Lower bounds from spin-reflection positivity for a Möbius ladder with 7 rungs in the attractive Hubbard model

The 14 sites have one orbital each, and the 21 bonds are 1–2–…–14, 1–8, 1–14, 2–9, 3–10, 4–11, 5–12, 6–13 and 7–14. The Hamiltonian is H = −t Σ hᵢⱼ + U Σ nᵢ↑nᵢ↓, where hᵢⱼ = Σσ (c†ᵢσ cⱼσ + h.c.) hops along a bond. Here t = 1 and U = −4, so energies are in units of t.

E(N) is the lowest energy of this finite lattice model with N electrons. We certify E(4) and its even neighbours.

Bounds are rounded outwards (lower ones down, upper ones up), unless marked ≈. Differences and percentages come from the printed numbers, and errors marked < are rounded up.

Every multiplet of 4 electrons has a state with two of each spin. Its amplitudes form a 91×91 matrix W, indexed by the up and down occupations a and b. H acts as L(W) = TW + WT + D∘W, where T is the one-body operator for two spinless fermions, ∘ multiplies entries and D(a, b) = −4a·b. So D is minus a Gram matrix.

Replacing a Hermitian W by |W| can't raise that term and changes no other, so some lowest state has W₀ ⪰ 0 (Lieb). If W ≻ 0 and L(W) ⪰ eW, then E(4) tr(W₀W) = tr(W₀L(W)) ≥ e tr(W₀W). This matrix form of Barta's bound needs only 91×91 factorizations for 8,281 amplitudes. The one-electron levels are ±3, ±2.247 (twice), ±0.802 (twice) and ±0.555 (twice). W = 1 has L(W) = 2T − 8, so the lowest two give e ≈ 2×(−5.247) − 8 = −18.494. The best determinant found gives −11.85806 and a converged Lanczos vector −13.24721. Errors below are measured from the latter, as shares of the correlation energy between the two, 1.38915.

The matrix exp(−βT) is a number-projected BCS state, and multiplying its entries by exp(−gD), a Gutzwiller factor, keeps it positive. With tr W² = 1 and δ = 10⁻⁷ added to the diagonal, the largest e and the Rayleigh quotient bracket E(4) (a dash is below −100):

β | g = 0 | g = 0.05 | g = 0.1 | g = 0.2 | g = 0.3
0.3 | [−14.7, −12.1] | [−15.1, −11.8] | [−15.5, −11.3] | [−16.2, −10.5] | [−16.8, −9.7]
0.5 | [−33, −12.81] | [−13.97, −12.74] | [−14.4, −12.48] | [−15.2, −11.6] | [−15.9, −10.6]
0.7 | [−91, −12.83] | [−21.5, −13.02] | [−13.72, −12.97] | [−14.5, −12.32] | [−15.3, −11.3]
1.5 | [–, −12.29] | [−36, −12.73] | [−20.4, −13.04] | [−14.7, −13.06] | [−14.24, −12.37]
3 | [–, −11.9] | [−44, −12.44] | [−27, −12.80] | [−19.8, −13.03] | [−18.6, −12.54]
10 | [–, −11.9] | [–, −12.36] | [–, −12.72] | [–, −13.00] | [–, −12.54]

The best lower bound here, at β = 0.7 and g = 0.1, errs by 34%, and the best upper bound, at β = 1.5 and g = 0.2, by 13%. Lanczos vectors grown from W = 1 needn't be positive, so δ is tuned for their lower bounds.

steps | least eigenvalue of W | δ | E(4) ≥ | error | E(4) ≤ | error
4 | −0.01 | 0.03 | −14.03 | 56% | −12.805 | 32%
8 | 0.002 | 0.01 | −13.65 | 29% | −13.228 | 1.4%
12 | 0.002 | 0.003 | −13.49 | 17% | −13.24702 | 0.014%
16 | 0.002 | 10⁻⁴ | −13.2546 | 0.53% | −13.24721 | <0.0008%

After 41 Lanczos steps, W's eigenvalues begin 0.590, 0.590, 0.203, 0.183 and 0.183. With δ = 10⁻⁷ it proves −13.24722 ≤ E(4) ≤ −13.24721, in 0.02 s. Other sectors go the same way.

N | size of W | free electrons | E(N) ≥ | E(N) ≤ | E(N) − E(N − 2)
2 | 14 | −6.000 | −6.8485 | −6.8484 | –
4 | 91 | −10.494 | −13.2473 | −13.2472 | [−6.3989, −6.3987]
6 | 364 | −14.988 | −19.3445 | −19.3444 | [−6.0973, −6.0971]
8 | 1001 | −16.592 | −24.3770 | −24.3769 | [−5.0326, −5.0324]

So at N = 4 the next pair costs 0.3014 to 0.3018 more than the last, against 0.000 for free electrons.